When does the well r²/(1 + r)⁷ first bind in the s wave? Pointwise and averaged bounds

Take H = −∇² − g v(r) (ħ = 1, mass ½) in the continuum in three dimensions, with v(r) = r²/(1 + r)⁷. Bound states with ℓ = 0 appear at g = g₁, g₂, …. Write the radial function at zero energy as f/r, and bound g₁ by iterating from f₀ = 1. Compare the start 1 − 1/(1 + r), and the case of v multiplied by 1/(1 + r)².

Bounds are rounded outwards (lower ones down, upper ones up), and Temple's parameter ρ is rounded down. Errors and gaps come from the printed numbers.

Let h = Gf be the bounded solution of −h″ = v f with h(0) = 0. G has a positive kernel and eigenvalues 1/gⱼ, so g₁ lies between the extremes of f/Gf for any positive f (Collatz–Wielandt). Put fₙ₊₁ = Gfₙ and y = 1 + r.

v f₀ = 1/y⁵ − 2/y⁶ + 1/y⁷
f₁ = 1/60 − 1/(12y³) + 1/(10y⁴) − 1/(30y⁵)
f₀/f₁ has its minimum 1/(1/60) = 60 at r = ∞, and diverges at r = 0.
v f₁ = 1/(60y⁵) − 1/(30y⁶) + 1/(60y⁷) − 1/(12y⁸) + 4/(15y⁹) − 19/(60y¹⁰) + 1/(6y¹¹) − 1/(30y¹²)
f₂ = 49/237600 − 1/(720y³) + 1/(600y⁴) − 1/(1800y⁵) + 1/(504y⁶) − 1/(210y⁷) + 19/(4320y⁸) − 1/(540y⁹) + 1/(3300y¹⁰)
f₁/f₂ has its minimum (1/60)/(49/237600) = 3960/49 ≈ 80.816 at r = ∞, and has its maximum, from the slopes, (1/60)/(131/831600) = 13860/131 ≈ 105.80 at r = 0.
v f₂ = 49/(237600y⁵) − 49/(118800y⁶) + 49/(237600y⁷) − 1/(720y⁸) + 1/(225y⁹) − 19/(3600y¹⁰) + 1/(210y¹¹) − 13/(1400y¹²) + 481/(30240y¹³) − 233/(15120y¹⁴) + 1997/(237600y¹⁵) − 73/(29700y¹⁶) + 1/(3300y¹⁷)
f₃ = 281/117936000 − 49/(2851200y³) + 49/(2376000y⁴) − 49/(7128000y⁵) + 1/(30240y⁶) − 1/(12600y⁷) + 19/(259200y⁸) − 1/(18900y⁹) + 13/(154000y¹⁰) − 481/(3991680y¹¹) + 233/(2358720y¹²) − 1997/(43243200y¹³) + 73/(6237000y¹⁴) − 1/(792000y¹⁵)
f₂/f₃ has its minimum (49/237600)/(281/117936000) = 267540/3091 ≈ 86.555 at r = ∞, and has its maximum, from the slopes, (131/831600)/(1129/648648000) = 102180/1129 ≈ 90.505 at r = 0. Then f₄ is found in the same way, but not written out.

G is symmetric, so aᵢ₊ⱼ = ∫₀^∞ v fᵢ fⱼ dr depends only on i + j, and each aₖ/aₖ₊₁ is a Rayleigh quotient above g₁.
a₀ = 1/4 − 2/5 + 1/6 = 1/60 ≈ 0.01666667
a₁ = 1/240 − 1/150 + 1/360 − 1/84 + 1/30 − 19/540 + 1/60 − 1/330 = 131/831600 ≈ 0.0001575277, a₀/a₁ = 13860/131 ≈ 105.8015
a₂ = 1129/648648000 ≈ 1.740543×10⁻⁶, a₁/a₂ = 102180/1129 ≈ 90.50487
a₃ ≈ 1.9631296×10⁻⁸, a₂/a₃ = 144408132/1628755 ≈ 88.66167
a₄ ≈ 2.2221055×10⁻¹⁰, a₃/a₄ ≈ 88.34547

Temple's inequality needs a number ρ ≤ g₂. Here Tr G = ∫ r v dr = 1/60 ≈ 0.016667, so g₁ ≤ a₁/a₂ ≤ 90.51 gives g₂ ≥ 1/(1/60 − 1/90.51) ≥ 177. With ρ = 177, g₁ ≥ (ρaₖ₊₁ − aₖ)/(ρaₖ₊₂ − aₖ₊₁) if the numerator is positive, and k = 0 gives about 0.0112157/0.000150549. The row for fₙ gives the extremes of fₙ₋₁/fₙ, and then Temple's lower and Rayleigh's upper bound from the unrounded moments up to a₂ₙ, each pair with its relative gap.

iterate | least ratio | greatest | gap/g₁ | Temple | Rayleigh | gap/g₁
f₁ | 60.0 | none | open | 74.4 | 90.6 | 18%
f₂ | 80.8 | 105.9 | 28% | 88.03 | 88.346 | 0.36%
f₃ | 86.5 | 90.6 | 4.6% | 88.2629 | 88.2745 | 0.013%
f₄ | 87.90 | 88.67 | 0.87% | 88.27131 | 88.27176 | 0.00051%

A validated node count gives 88.271648 < g₁ < 88.271649, and g₂ ≈ 446.2. Measured from the middle of that interval, the last step divided the least ratio's error by 4.8 and Rayleigh's by 26. Knowing g₂ ≥ 446 would raise Temple's bound at f₂ to 88.2673, and cut its error from 0.27% to 0.0049%.

Starting instead from f₀ = 1 − 1/(1 + r):
v f₀ = 1/y⁵ − 3/y⁶ + 3/y⁷ − 1/y⁸
f₁ = 1/105 − 1/(12y³) + 3/(20y⁴) − 1/(10y⁵) + 1/(42y⁶)
f₀/f₁ has an interior minimum just above 84.1 at r ≈ 1.8, and has its maximum, from the slopes, 1/(1/140) = 140 at r = 0.
v f₁ = 1/(105y⁵) − 2/(105y⁶) + 1/(105y⁷) − 1/(12y⁸) + 19/(60y⁹) − 29/(60y¹⁰) + 157/(420y¹¹) − 31/(210y¹²) + 1/(42y¹³)
f₂ = 1/9240 − 1/(1260y³) + 1/(1050y⁴) − 1/(3150y⁵) + 1/(504y⁶) − 19/(3360y⁷) + 29/(4320y⁸) − 157/(37800y⁹) + 31/(23100y¹⁰) − 1/(5544y¹¹)
f₁/f₂ has an interior minimum just above 87.6 at r ≈ 2.5, and has its maximum, from the slopes, (1/140)/(131/1663200) = 11880/131 ≈ 90.687 at r = 0.
a₀ = 1/4 − 4/5 + 1 − 4/7 + 1/8 = 1/280 ≈ 0.003571429
a₁ = 1/420 − 1/175 + 1/210 − 13/980 + 1/20 − 4/45 + 3/35 − 73/1540 + 1/70 − 1/546 = 127/3153150 ≈ 0.00004027718, a₀/a₁ = 45045/508 ≈ 88.67126
a₂ = 35201/77189112000 ≈ 4.560358×10⁻⁷, a₁/a₂ = 3108960/35201 ≈ 88.32022
So a₁/a₂ gives g₁ ≤ 88.321, an error of 0.056% instead of 2.6%, and f₁/f₂ lies between 87.60 and 90.7, a gap of 3.5% instead of 28%.

For v multiplied by 1/(1 + r)², from f₀ = 1:
v f₀ = 1/y⁷ − 2/y⁸ + 1/y⁹
f₁ = 1/280 − 1/(30y⁵) + 1/(21y⁶) − 1/(56y⁷)
f₀/f₁ has its minimum 1/(1/280) = 280 at r = ∞, and diverges at r = 0.
v f₁ = 1/(280y⁷) − 1/(140y⁸) + 1/(280y⁹) − 1/(30y¹²) + 4/(35y¹³) − 41/(280y¹⁴) + 1/(12y¹⁵) − 1/(56y¹⁶)
f₂ = 109/11211200 − 1/(8400y⁵) + 1/(5880y⁶) − 1/(15680y⁷) + 1/(3300y¹⁰) − 1/(1155y¹¹) + 41/(43680y¹²) − 1/(2184y¹³) + 1/(11760y¹⁴)
f₁/f₂ has its minimum (1/280)/(109/11211200) = 40040/109 ≈ 367.34 at r = ∞, and has its maximum, from the slopes, (1/168)/(29/2242240) = 40040/87 ≈ 460.23 at r = 0.
a₀ = 1/6 − 2/7 + 1/8 = 1/168 ≈ 0.005952381
a₁ = 1/1680 − 1/980 + 1/2240 − 1/330 + 1/105 − 41/3640 + 1/168 − 1/840 = 29/2242240 ≈ 0.00001293350, a₀/a₁ = 40040/87 ≈ 460.2299
a₂ = 3457/107358451200 ≈ 3.220054×10⁻⁸, a₁/a₂ = 1388520/3457 ≈ 401.6546
a₃ ≈ 8.147541×10⁻¹¹, a₂/a₃ ≈ 395.2179
a₄ ≈ 2.066733×10⁻¹³, a₃/a₄ ≈ 394.2232
Tr G = 1/280 ≈ 0.0035714 and g₁ ≤ a₁/a₂ ≤ 401.7 allow ρ = 924. Temple's quotient at f₂ is about (4.30827×10⁻⁸)/(1.09491×10⁻¹⁰), so the moments give 393.48 ≤ g₁ ≤ 394.23, while f₁/f₂ lies between 367 and 461. These gaps are 0.19% and 24% of the node count's g₁ ≈ 394.0.